Local-energy lower bounds in the Pᵉ sector of charges −3, −2, +5 with masses 1, 1, 1

Particles 1, 2 and 3 have charges −3, −2, +5 and masses 1, 1, 1, and move in continuous space. With ħ = 1,
H = p₁²/2 + p₂²/2 + p₃²/2 − 15/r₁ − 10/r₂ + 6/r₁₂,
where r₁ and r₂ are measured from particle 3 and p₃ = −p₁ − p₂.
The Pᵉ sector has L = 1 and even parity. It has no s orbitals, so its continuum starts at E∞ = −14.0625, the 2p energy of the pair (1, 3), whose reduced mass is 0.5. Bound the bottom E₁ of its spectrum from below without knowing any higher level, with gaps relative to the binding energy B = E∞ − E₁.

Bounds and the final range are rounded outwards (lower ends down, upper ends up). Gaps come from the printed numbers.

Barta's inequality. Every function of the sector with L_z = 1 is A times a function of r₁, r₂, r₁₂, with wⱼ = xⱼ + iyⱼ and A = w₁z₂ − z₁w₂. Take φ = N exp(−S) with N = A, which needn't be normalizable. Writing ψ = φf gives ⟨H⟩ = ∫ |φ|² Σᵢ|∇ᵢf|²/(2mᵢ) + ⟨Hφ/φ⟩, so E₁ is at least the infimum of the local energy Hφ/φ = V + Σᵢ(ΔᵢS − |∇ᵢS|² + 2∇ᵢS·∇ᵢN/N)/(2mᵢ), as the kinetic energy annihilates N. The poles of the potential V cancel if S's slope in each distance is exactly that pair's reduced mass times its attraction, divided by 1 plus the order of N's zero where that pair meets, here 0.5 × 15/2, 0.5 × 10/2 and −0.5 × 6/2. That gives S₀ = 3.75r₁ + 2.5r₂ − 1.5r₁₂ and, with θᵢ the angle at particle i,
Hφ/φ = −22.5625 + 5.625 cos θ₁ + 3.75 cos θ₂ − 9.375 cos θ₃.
This is least on a straight line, since a stationary triangle would need all three cosines' coefficients to share a strict sign. With particle 1, 2 or 3 in the middle it is −33.8125, −30.0625 or −3.8125, so E₁ ≥ −33.8125. Dropping the repulsion and p₃² gives −40.625, which is worse. From above, 126 Hylleraas terms give E₁ ≤ −15.5857, which sets the scale B ≈ 1.523.

Cubic corrections. Take S = S₀ + P/(ℓ² + r₁² + r₂²) with ℓ = 1, where the cubic P leaves those slopes unchanged wherever two particles meet. Hφ/φ is concave in P, so the best P solves a convex problem. Its terms were dropped one at a time, always the one least missed on a sample of triangles. The table admits them in the reverse order, and gives the best bound so far:
term added | E₁ ≥ | gap/B
r₁₂² | −33.8125 | 12
r₂(r₁² − r₁₂²) | −30.1 | 9.5
r₁³ | −24.93 | 6.1
r₂³ | −23.68 | 5.3
[r₁r₂(r₁ + r₂ − r₁₂) + r₁₂(r₁² + r₂²)/2] | −23.58 | 5.2
r₁₂³ | −23.37 | 5.1
r₁(r₂² − r₁₂²) | −19.87 | 2.8
r₁² | −19.3 | 2.4
r₂² | −18.65 | 2.0
r₁₂(r₁² − r₂²) | −18.64 | 2.0
With all the terms, ℓ = 0.5 gives −19.15, ℓ = 3 gives −21.83 and ℓ = 8 gives −27.8.

Certificates. Clearing denominators turns Hφ/φ − E into a polynomial of degree 11, and its Bernstein coefficients are checked to be nonnegative on boxes of size and shape that cover all triangles, however large. With P's coefficients rounded, which can cost a little,
P = 1.5r₁₂² − 1.4r₁³ − 0.64r₂(r₁² − r₁₂²) proves E₁ ≥ −25.31;
P = 1.49r₁₂² − 2.4r₁³ − 1.8r₂³ − 1.36r₁₂³ − 1.59r₁(r₂² − r₁₂²) − 2.2r₂(r₁² − r₁₂²) + 2.58[r₁r₂(r₁ + r₂ − r₁₂) + r₁₂(r₁² + r₂²)/2] proves E₁ ≥ −19.87;
P = 1.21r₁² + 1.03r₂² + 1.06r₁₂² − 2.15r₁³ − 1.57r₂³ − 0.989r₁₂³ − 1.47r₁(r₂² − r₁₂²) − 1.85r₂(r₁² − r₁₂²) + 1.9[r₁r₂(r₁ + r₂ − r₁₂) + r₁₂(r₁² + r₂²)/2] proves E₁ ≥ −18.7. On a few triangles, the local energy of S₀ compares as follows with that for the last P, whose three parts use the unrounded slopes:
r₁, r₂, r₁₂ | Hφ/φ for S₀ | S's three slopes | V | terms linear in S | quadratic term | Hφ/φ
0.3, 0.6, 0.6 | −20.2 | 3.84, 2.47, −0.0168 | −56.67 | 65.79 | −23.15 | −14.03
0.3, 0.6, 0.9 | −3.8 | 3.98, 2.77, 0.143 | −60.0 | 70.7 | −13.5 | −2.8
0.3, 1.5, 1.2 | −33.8 | 3.73, 1.06, 0.703 | −51.7 | 54.1 | −17.5 | −15.1
0.6, 0.3, 0.3 | −30.1 | 3.24, 2.67, −0.592 | −38.3333 | 48.8517 | −26.3239 | −15.8055
0.6, 0.9, 1.2 | −13.1 | 3.31, 2.03, 0.560 | −31.1 | 29.0 | −16.0 | −18.1
0.9, 1.2, 1.5 | −16.2 | 2.78, 1.67, 0.721 | −21.0 | 16.5 | −13.2 | −17.7
1.2, 1.5, 0.3 | −33.8 | 2.97, 1.75, −0.822 | 0.8 | 4.4 | −18.8 | −13.6
1.5, 0.6, 1.2 | −24.6 | 1.66, 2.67, 0.438 | −21.7 | 22.9 | −13.2 | −12.0

What holds the cubic bound down at ℓ = 1. The dual optimum (uncertified) is a distribution over the triangles where Hφ/φ is least. Each row merges nearby triangles and shows the heaviest:
weight | r₁, r₂, r₁₂
64% | 0.64, 1.13, 1.40
15% | 0.432, 0.432, ≈ 0 (flat)
9% | infinitely large, as 1.00 : 1.00 : ≈ 0 (flat)
8% | infinitely large, as ≈ 0 : 1.00 : 1.00 (flat)
2% | ≈ 0, 0.927, 0.927 (flat)
2% | 0.831, ≈ 0, 0.831 (flat)
< 1% | all others

Higher degrees. Take S = S₀ + P/(ℓ² + r₁² + r₂²)ⁿ, with P of degree 2n + 1 and ℓ from a coarse scan:
n | coefficients | ℓ | E₁ ≥ | gap/B | seconds
1 | 10 | 1 | −18.64 | 2.0 | 0.8
2 | 40 | 1 | −15.862 | 0.18 | 4
3 | 98 | 1 | −15.6153 | 0.019 | 30
So −15.6153 ≤ E₁ ≤ −15.5857. The binding energy lies between 1.5232 and 1.5528.